Two-sided bounds for a Dirac particle in the Gaussian well

In the continuum in three dimensions (ħ = c = 1, unit mass), the radial Dirac equations are G′ + κG/r = (1 + E − V)F and F′ − κF/r = (1 − E + V)G, with V = −1.4e^(−0.02r²). Bound the lowest level above −1 for κ = −3 (3d5/2), κ = 2 (3d3/2) and κ = −4 (4f7/2). Errors are relative to the binding energy 1 − E.

Bounds are rounded outwards (lower ones down, upper ones up). Errors come from the printed numbers.

Eliminating F shows that Q = ∫[(G′ + κG/r)²/(1 + E − V) + (1 − E + V)G²] dr vanishes on an eigenfunction. Its denominator is positive for E > −1, as V ≤ 0. Completing the square with any guess y(r) for −F/G gives Q ≥ ∫(1 + y²)(L − E)G² dr, where L = V + (1 − y² + y′ − 2κy/r)/(1 + y²). So E ≥ inf L. Since Q falls as E rises, any G with Q < 0 at a trial energy under 1 puts a level below it (Talman's minimax). Averages are taken in G². From a simple start, and with coefficients from convex optimization, each step adds the term that does best and can be rounded and proved in interval arithmetic, with near ties going to the shorter formula. A few of the others, picked by rank, are compared with it, using unrounded and uncertified optima. The tables give L at a few radii, the lower bound's error, and the time to round and prove it. Errors are measured from the middle of a validated node count's interval.

Take κ = −3 (3d5/2).
1. With y = 0.4, L = V + (0.84 + 2.4/r)/1.16 ≥ 0.218, tightest at r ≈ 3.6.
2. Adding r e^(−0.5r) removes 80% of the error. That gain would be 96% as large with r/(100 + r²) and 38% with r/(25 + r²). With y = 0.74 − 0.61r e^(−0.5r), y′ + 6y/r = 4.44/r + 0.305(r − 14)e^(−0.5r) and L ≥ 0.29, tightest at r ≈ 3.2 and ∞.
3. Adding e^(−r) removes 74% of the error. That gain would be 95% as large with r/√(4 + r²) and 42% with r/(1 + r). With y = 0.73 − 0.593r e^(−0.5r) − 0.62e^(−r), y′ + 6y/r = 4.38/r + 0.2965(r − 14)e^(−0.5r) + 0.62(r − 6)e^(−r)/r and L ≥ 0.3035, tightest at r ≈ 2.3 and 4.5.
4. Adding r/(1 + r) removes 40% of the error. That gain would be 57% as large with r e^(−2r) and 2.0% with r e^(−0.2r). With y = 6 − 1.66r e^(−0.5r) − 5.46e^(−r) − 5.754r/(1 + r), y′ + 6y/r = 36/r + 0.83(r − 14)e^(−0.5r) + 5.46(r − 6)e^(−r)/r − 5.754(7 + 6r)/(1 + r)² and L ≥ 0.3054, tightest at r ≈ 2.8 and 4.8.
A node count gives 0.3082447 < E < 0.3082448.
step | L(2) | L(2.7) | L(3.8) | L(5.1) | L(7) | error | time
1 | 0.466 | 0.280 | 0.220 | 0.298 | 0.494 | 13% | 10 ms
2 | 0.357 | 0.295 | 0.292 | 0.300 | 0.346 | 2.6% | 90 ms
3 | 0.3065 | 0.3049 | 0.3051 | 0.3063 | 0.3524 | 0.69% | 0.2 s
4 | 0.3104 | 0.3057 | 0.3070 | 0.3059 | 0.3433 | 0.41% | 0.4 s
G = r³ e^(−0.89r) has ⟨V⟩ ≈ −1.01528 and ⟨0.89²/(1.327 − V)⟩ ≈ 0.34172, whose sum is below −0.673, so E ≤ 0.327 (2.7%). G = r³ e^(−1.67√(r² + 36)) has ⟨V⟩ ≈ −1.04033838 and ⟨(1.67r/√(36 + r²))²/(1.30828 − V)⟩ ≈ 0.34861746, whose sum is below −0.69172, so E ≤ 0.30828 (0.0051%). The Schrödinger equation gives about 0.3452, rest mass included, which these bounds exclude even without the node count.

Take κ = 2 (3d3/2).
1. With y = −1.9/r + 0.3, y′ − 4y/r = 9.5/r² − 1.2/r and L ≥ 0.2, tightest at r ≈ 3.6.
2. Adding e^(−0.2r) removes 94% of the error. That gain would be 97% as large with r/(100 + r²). With y = −1.5/r + 0.72 − 1.085e^(−0.2r), y′ − 4y/r = 7.5/r² − 2.88/r + 0.217(20 + r)e^(−0.2r)/r and L ≥ 0.2702, tightest at r ≈ 4.3.
3. Adding r/(4 + r²) removes 71% of the error. That gain would be 79% as large with e^(−2r). With y = −1.01/r + 0.67 − 2.133e^(−0.2r) + 1.999r/(4 + r²), y′ − 4y/r = 5.05/r² − 2.68/r + 0.4266(20 + r)e^(−0.2r)/r − 1.999(12 + 5r²)/(4 + r²)² and L ≥ 0.2736, tightest at r ≈ 4.4.
A node count gives 0.2750193 < E < 0.2750194.
step | L(1) | L(2.4) | L(3.6) | L(4.9) | L(7) | error | time
1 | 0.521 | 0.289 | 0.201 | 0.268 | 0.495 | 10% | 70 ms
2 | 0.3637 | 0.2709 | 0.2719 | 0.2723 | 0.3180 | 0.66% | 0.1 s
3 | 0.3187 | 0.2741 | 0.2738 | 0.2741 | 0.2913 | 0.20% | 0.3 s
G = r³ e^(−0.89r) has ⟨V⟩ ≈ −1.01528 and ⟨(5/r − 0.89)²/(1.295 − V)⟩ ≈ 0.30924, whose sum is below −0.705, so E ≤ 0.295 (2.8%). G = r³ e^(−1.66√(r² + 36)) has ⟨V⟩ ≈ −1.03821315 and ⟨(5/r − 1.66r/√(36 + r²))²/(1.275054 − V)⟩ ≈ 0.31326623, whose sum is below −0.724946, so E ≤ 0.275054 (0.0048%).

Take κ = −4 (4f7/2).
1. With y = 0.4, L = V + (0.84 + 3.2/r)/1.16 ≥ 0.396, tightest at r ≈ 4.1.
2. Adding r/(100 + r²) removes 72% of the error. That gain would be 89% as large with r e^(−0.05r). The constant drops out. With y = 11r/(100 + r²), y′ + 8y/r = 11(900 + 7r²)/(100 + r²)² and L ≥ 0.453, tightest at r ≈ 4.3.
3. Adding r/(25 + r²) removes 59% of the error. That gain would be 70% as large with r/√(25 + r²). With y = 14.7r/(100 + r²) − 1.26r/(25 + r²), y′ + 8y/r = 14.7(900 + 7r²)/(100 + r²)² − 1.26(225 + 7r²)/(25 + r²)² and L ≥ 0.4659, tightest at r ≈ 4.8.
A node count gives 0.4748442 < E < 0.4748443.
step | L(2) | L(3.3) | L(4.4) | L(5.7) | L(8) | error | time
1 | 0.811 | 0.434 | 0.401 | 0.477 | 0.680 | 15% | 20 ms
2 | 0.525 | 0.469 | 0.454 | 0.480 | 0.592 | 4.2% | 50 ms
3 | 0.4834 | 0.4771 | 0.4669 | 0.4730 | 0.5378 | 1.7% | 0.1 s
G = r⁴ e^(−r) has ⟨V⟩ ≈ −0.92935 and ⟨1²/(1.489 − V)⟩ ≈ 0.41770, whose sum is below −0.511, so E ≤ 0.489 (2.7%). G = r⁴ e^(−1.53√(r² + 25)) has ⟨V⟩ ≈ −0.94698501 and ⟨(1.53r/√(25 + r²))²/(1.474918 − V)⟩ ≈ 0.42190287, whose sum is below −0.525082, so E ≤ 0.474918 (0.014%).

Without the node counts, the best bounds above put E(2) − E(−3) between −0.0347 and −0.0303, which fixes the sign of this spin–orbit splitting, and E(−4) − E(2) between 0.190 and 0.202.